A two-electron GaN quantum dot in a magnetic field

Two electrons move in a continuous plane with ħω₀ = 1 meV of parabolic confinement and a perpendicular field of 0.5 T. GaN is modelled by one band with m* = 0.2, dielectric constant 9.5 and |g*| = 2, taking 1 hartree = 27211.4 meV and μ_B = 0.057884 meV/T as exact. Is the ground state a singlet or a triplet?

Bounds on ε, on energies and on the fields at which levels change order are rounded outwards (lower ones down, upper ones up). Percentages come from the printed bounds.

In meV, ½ħω_c = 0.057884 × 0.5/0.2 = 0.1447100, ħω = √(1² + 0.1447100²) = 1.010416, and the effective hartree is 27211.4 × 0.2/9.5² = 60.30227. So the relative motion is p² + r²/4 + λ/r with λ = √(60.30227/1.010416) = 7.725324. If λ/r raises its lowest level of angular momentum m by ε, the energy is 1.010416(2 + m + ε) − 0.1447100m, less 2 × 0.057884 × 0.5 = 0.0578840 for the triplets of odd m. Only m ≥ 0 can win.

In the free state, Bazley gives ε ≥ min(λ/⟨r⟩, 2), and first order ε ≤ λ⟨r⟩/(2m + 1). The tangent 1/r ≥ 3/2a − r²/2a³ leaves an oscillator.
m | ⟨r⟩ | Bazley | a | tangent | first order
0 | √(π/2) | 2.000 | 2.6 | 4.4569 + 1(√0.1209 − 1), so 3.804 | 9.683
1 | (3/2)√(π/2) | 2.000 | 2.8 | 4.13857 + 2(√0.29616 − 1), so 3.226 | 4.842
2 | (15/8)√(π/2) | 2.000 | 3 | 3.8627 + 3(√0.4278 − 1), so 2.824 | 3.631

Now let f be that state times n powers of r. Rayleigh–Ritz gives upper bounds, and the inner projection λ/r ≥ λ|g⟩⟨g|r|g⟩⁻¹⟨g|, on the functions g = (free Hamiltonian − energy)f, gives lower ones.
m | at λ = 0 | simple bounds | n = 8
0 | 2.021 | [5.864, 11.805] | [6.57589, 6.57590]
1 | 2.829 | [6.088, 7.722] | [6.54811, 6.54812]
2 | 3.752 | [6.605, 7.422] | [6.91532, 6.91533]
The tangent at a = 3.3 puts m = 3 above 7.118 even with the Zeeman term, and rises by about 0.62 for each further m. So the ground state is the m = 1 triplet, with the m = 0 singlet 0.02777 to 0.02779 meV higher. Of the listed m, the simple bounds would leave m = 0, 1 and 2 open.

The first five m have these energies at other fields, where a higher m may lie lower.
B (T) | ħω | λ | m = 0 | m = 1 | m = 2 | m = 3 | m = 4
0 | √(1 + 0²) = 1.000 | 7.765 | [6.524, 6.525] | [6.696, 6.697] | [7.144, 7.145] | [7.764, 7.765] | [8.487, 8.488]
0.125 | √(1 + 0.036178²) = 1.0007 | 7.763 | [6.527, 6.528] | [6.649, 6.650] | [7.076, 7.077] | [7.645, 7.646] | [8.347, 8.348]
0.25 | √(1 + 0.072355²) = 1.0026 | 7.755 | [6.537, 6.538] | [6.608, 6.609] | [7.015, 7.016] | [7.535, 7.536] | [8.216, 8.217]
0.75 | √(1 + 0.21707²) = 1.0233 | 7.677 | [6.639, 6.640] | [6.513, 6.514] | [6.844, 6.845] | [7.177, 7.178] | [7.789, 7.790]
1 | √(1 + 0.2894²) = 1.041 | 7.611 | [6.727, 6.728] | [6.503, 6.504] | [6.801, 6.802] | [7.046, 7.047] | [7.629, 7.630]
1.5 | √(1 + 0.43413²) = 1.0902 | 7.437 | [6.967, 6.968] | [6.553, 6.554] | [6.792, 6.793] | [6.871, 6.872] | [7.408, 7.409]

These selected pairs of levels provably change order:
m | n | between (T) | width/upper end | time
0 and 1 | 2 | not resolved | – | –
0 and 1 | 3 | 0.25 and 1.54 | 84% | 0.44 s
0 and 1 | 4 | 0.4250 and 0.4345 | 2.2% | 0.24 s
0 and 1 | 6 | 0.42989 and 0.42990 | 0.0023% | 0.19 s
1 and 3 | 8 | 2.30674 and 2.30675 | 0.00043% | 0.25 s